Rabi model: bounds on ⟨a†a⟩

A doublet (σz = ±1, σ₊ = σ₋† = |↑⟩⟨↓|) couples to an untruncated oscillator a. In units of a's quantum,
H = a†a + 0.5σz + 0.2(a + a†)(σ₊ + σ₋).
Enclose ⟨a†a⟩ in the lowest of the states that H connects to |0,↑⟩ (no quanta).

Bounds are rounded outwards (lower ones down, upper ones up), and pivots are rounded down. Widths come from the printed numbers.

aσ₋ annihilates |0,↑⟩, and a†σ₋ and a†σ₊ alternately generate |0,↑⟩, |1,↓⟩, |2,↑⟩, |3,↓⟩, |4,↑⟩, …. In this chain d(n) = ⟨n|H|n⟩ and β(n) = ⟨n−1|H|n⟩², counting sites from 0.
|2j,↑⟩: d(2j) = 2j + 0.5, β(2j) = 0.04(2j).
|2j+1,↓⟩: d(2j+1) = (2j+1) − 0.5 = 2j + 0.5, β(2j+1) = 0.04(2j+1).
Thus d = 0.5, 0.5, 2.5, 2.5, 4.5, 4.5, 6.5, 6.5, … and β = 0, 0.04, 0.08, 0.12, 0.16, 0.2, 0.24, 0.28, ….

The lowest state is a trial state for H + εa†a, whose lowest level therefore obeys E(ε) ≤ E(0) + ε⟨a†a⟩. So E(0) is needed from above, and E(±ε) from below. The state ψ = (46, −50, 7, −1) has Σψ² = 4666 and Σdψ² = 1058 + 1250 + 122.5 + 2.5 = 2433, and the links subtract 2(2300√0.04 + 350√0.08 + 7√0.12) ≥ 1122.83, so ⟨H⟩ ≤ (2433 − 1122.83)/4666 ≤ 0.2808. Its own value of a†a, (2500 + 98 + 3)/4666 ≈ 0.557, is no bound.

For ε = 0.05, d(2j) = 2.1j + 0.5 and d(2j+1) = 2.1j + 0.55. For any weight q > 0, a link can lower the energy by at most qψ(n)² + (β/q)ψ(n−1)², by a completed square. So H ≥ diag R, with R(n) = d(n) − q(n) − β(n+1)/q(n+1) and q(0) = 0. The weights q(2j) = 0.64(2j) and q(2j+1) = 0.64(2j+1) give
R(2j) = 2.1j + 0.5 − 0.64(2j) − 0.0625 = 0.82j + 0.4375,
R(2j+1) = 2.1j + 0.55 − 0.64(2j+1) − 0.0625 = 0.82j − 0.1525.
Beyond site 3, R(n) ≥ R(5) = 1.4875 ≥ x = 0.3069, so there the pivots of H − x, eliminated inwards by p(n) = d(n) − x − β(n+1)/p(n+1), are at least q(n). From q(4) = 2.56, rounding down:
p(3): 2.3431 − 0.16/2.56 → 2.2806
p(2): 2.2931 − 0.12/2.2806 → 2.2404
p(1): 0.2431 − 0.08/2.2404 → 0.2073
p(0): 0.1931 − 0.04/0.2073 → 0.0001
All are positive, so E(0.05) ≥ 0.3069.

For ε = −0.05, d(2j) = 1.9j + 0.5 and d(2j+1) = 1.9j + 0.45. The same q gives R(2j) = 0.62j + 0.4375 and R(2j+1) = 0.62j − 0.2525. Beyond site 3, R(n) ≥ R(5) = 0.9875 ≥ x = 0.2509, and from q(4) = 2.56:
p(3): 2.0991 − 0.16/2.56 → 2.0366
p(2): 2.1491 − 0.12/2.0366 → 2.0901
p(1): 0.1991 − 0.08/2.0901 → 0.1608
p(0): 0.2491 − 0.04/0.1608 → 0.0003
So E(−0.05) ≥ 0.2509.

Hence ⟨a†a⟩ ≥ (0.3069 − 0.2808)/0.05 = 0.522 and ⟨a†a⟩ ≤ (0.2808 − 0.2509)/0.05 = 0.598. With more digits in the energies, and ⟨a†a⟩ ≈ 0.560 as the scale:
last site kept | ε | lower | upper | width/⟨a†a⟩
1 | ±0.1 | 0.17 | 0.98 | 1.4
1 | ±0.01 | −2.80 | 3.96 | 12
1 | ±0.001 | −33.2 | 34.3 | 121
3 | ±0.1 | 0.49 | 0.63 | 0.25
3 | ±0.01 | 0.552 | 0.569 | 0.030
3 | ±0.001 | 0.544 | 0.576 | 0.057
6 | ±0.1 | 0.49 | 0.63 | 0.25
6 | ±0.01 | 0.553 | 0.567 | 0.025
6 | ±0.001 | 0.5593 | 0.5607 | 0.0025

The curvature −E″(0) ≈ 1.3 adds about 1.3|ε| to the width at small ε, while errors in the energies are divided by |ε|. From the row with last site 6 and ε = ±0.001, 0.5593 ≤ ⟨a†a⟩ ≤ 0.5607.